Bounds on the spin states of a ligand-bridged ring of ions of spin 1, 1/2 and 1/2, with an extra electron

The cluster has seven orbitals and 11 electrons, with model parameters in eV:
- ion A: orbitals d₁ and d₂ at ε = 0; U = 3, J = 0.5
- ligands L, M and P: orbital p at ε = 0; no interaction
- ions B and C: orbital d₁ at ε = 2; U = 3
Each atom has Σ εᵢnᵢ + U Σ nᵢ↑nᵢ↓, plus Kanamori's (U − 5J/2)nᵢnⱼ − 2J Sᵢ·Sⱼ + J(c†ᵢ↑c†ᵢ↓cⱼ↓cⱼ↑ + h.c.) for each pair of its orbitals. The hopping −t Σσ (c†ᵢσ cⱼσ + h.c.) has t = 1.5 for A(d₁)–L(p), B(d₁)–L(p), B(d₁)–M(p), C(d₁)–M(p), C(d₁)–P(p) and A(d₁)–P(p); t = −0.5 for L(p)–M(p), M(p)–P(p) and P(p)–L(p).

E(S) is this finite model's lowest energy with total spin S, measured from 10.5 eV, the rounded minimum without hopping. Which spin is lowest, and how much of the Hilbert space does a proof need?

Bounds are rounded outwards (lower ones down, upper ones up, after a tiny safety margin that can shift even round values). Unless stated otherwise, differences and percentages come from the printed numbers.

Write n(s) for an atom with n electrons and spin s. The atomic multiplets used below are
- A: 2(0) at 2.5 and 3.5; 3(1/2) at 6.5; 4(0) at 13
- L, M and P: 0 for any filling
- B and C: 0(0) at 0; 1(1/2) at 2; 2(0) at 7

Sort the states of spin S into classes by the multiplet on each atom, merging classes that differ by a symmetry of the bond pattern. If a state's parts have lengths xₖ, then ⟨H⟩ ≥ Σ fₖxₖ² − 2Σ τₖₗxₖxₗ, where fₖ is class k's atomic energy and τₖₗ, for l < k, is the norm of the hopping between two classes. So this comparison matrix's lowest eigenvalue bounds E(S) from below. H also conserves the parity of the electron count in each of {A(d₁), L(p), B(d₁), M(p), C(d₁), P(p)} and A(d₂), so each parity sector can have its own matrix, and E(S) is at least the least of their bounds. Numerically a lowest state lies in (odd, even) for S = 1/2 and 3/2. There the matrix has 32 classes for S = 1/2 and 12 classes for S = 3/2, of which the table lists the main ones. Hopping within a class lowers f by the amount shown.

class | A L B M C P | f | τ to earlier rows, S = 1/2 | τ to earlier rows, S = 3/2 | x² at the bound, S = 1/2 | true weight
1 | 3(1/2) 2(0) 1(1/2) 2(0) 1(1/2) 2(0) | 0 | – | – | 0.293 | 0.419
2 | 2(0) 2(0) 2(0) 2(0) 1(1/2) 2(0) | 1 | – | no such state | 0.085 | 0.066
3 | 2(0) 2(0) 2(0) 2(0) 1(1/2) 2(0) | 2 | – | no such state | 0.050 | 0.035
4 | 3(1/2) 2(0) 2(0) 2(0) 0(0) 2(0) | 3 | – | no such state | 0.049 | 0.049
5 | 4(0) 2(0) 1(1/2) 2(0) 0(0) 2(0) | 4.5 | – | no such state | 0.010 | 0.0007
6 | 3(1/2) 2(0) 1(1/2) 2(0) 2(0) 1(1/2) | 5 | 2.12 to 1, 1.50 to 2, 1.50 to 3 | 2.12 to 1 | 0.131 | 0.115
7 | 3(1/2) 2(0) 2(0) 1(1/2) 1(1/2) 2(0) | 5 | 2.12 to 1, 2.12 to 4, 0.500 to 6 | 2.12 to 1, 0.500 to 6 | 0.103 | 0.130
8 | 3(1/2) 2(0) 2(0) 2(0) 1(1/2) 1(1/2) | 5 | 1.50 to 2, 1.50 to 3, 2.12 to 4, 0.500 to 6, 0.500 to 7 | 0.500 to 6, 0.500 to 7 | 0.073 | 0.051
9 | 2(0) 2(0) 2(0) 1(1/2) 2(0) 2(0) | 6 | 2.12 to 2 | no such state | 0.012 | 0.009
10 | 4(0) 2(0) 1(1/2) 2(0) 1(1/2) 1(1/2) | 6.5 | 2.12 to 1, 2.12 to 5, 0.500 within | 2.12 to 1, 0.500 within | 0.048 | 0.041
11 | 3(1/2) 1(1/2) 2(0) 2(0) 2(0) 1(1/2) | 10 | 2.12 to 6 | 2.12 to 6 | 0.011 | 0.006
12 | 3(1/2) 2(0) 2(0) 1(1/2) 2(0) 1(1/2) | 10 | 1.50 to 6, 1.50 to 7, 1.50 to 8, 2.12 to 9, 0.707 to 11, 0.500 within | 1.50 to 6, 1.50 to 7, 1.50 to 8, 0.707 to 11, 0.500 within | 0.030 | 0.023
13 | 4(0) 1(1/2) 2(0) 2(0) 1(1/2) 1(1/2) | 11.5 | 1.50 to 6, 1.50 to 8, 1.50 to 10 | 1.50 to 6, 1.50 to 8, 1.50 to 10 | 0.015 | 0.006
14 | 4(0) 2(0) 1(1/2) 2(0) 2(0) 0(0) | 11.5 | 2.12 to 6, 2.12 to 10, 0.707 to 13 | no such state | 0.010 | 0.004
the rest | … | … | … | … | 0.080 | 0.045

With their entries unrounded, the whole matrices' lowest eigenvalues are at least −3.537 and −2.303. Next, keep all states below a cut in f. Alone they give an upper bound. Keeping their coupling to the rest, whose own block is replaced by floors from its comparison matrix, gives a lower bound. For S = 1/2 the cuts keep 6, 12, 47, 68 and 104 of 112 states. The last row is a verified diagonalization, and the others took 0.5 s in all.

method | E(1/2) | E(3/2)
classes by charge alone | ≥ −3.932 | ≥ −2.786
classes by multiplet | ≥ −4.079 | ≥ −2.786
classes by multiplet and parity | ≥ −3.537 | ≥ −2.481
cut at 1 eV | [−3.537, 0.001] | [−2.481, 0.001]
cut at 3 eV | [−3.537, 0.001] | [−2.481, 0.001]
cut at 6 eV | [−3.382, −2.283] | [−2.266, −1.845]
cut at 10 eV | [−3.085, −2.300] | [−2.247, −1.974]
cut at 16 eV | [−2.886, −2.844] | [−2.229, −2.218]
all states | [−2.8840, −2.8839] | [−2.2284, −2.2283]

For S = 1/2 the multiplet bound in the sector shown misses the last row's upper end by 0.6531 eV, or 23% of |E(1/2)|, which measures the gain from hopping. Making the true state's couplings between classes all negative accounts for 5% of the unrounded slack; that part is interference around loops of classes. Finer classes needn't help: for S = 1/2, splitting the charge classes by multiplet lowers the bound. The ground state is a doublet, and the quartet is 655.5 to 655.7 meV higher. Given its upper bound, the rows down to classes by charge alone already exclude the other spin shown.

With every hopping scaled, the bound by multiplet and parity and a numerical eigenvector give these brackets.

factor | E(1/2) | E(3/2) | width/|E(1/2)|
0.25 | [−0.181, −0.170] | [−0.174, −0.157] | 6.5%
0.5 | [−0.793, −0.704] | [−0.685, −0.616] | 13%
1.5 | [−7.590, −6.154] | [−4.845, −4.401] | 23%
2 | [−12.088, −9.819] | [−7.463, −6.872] | 23%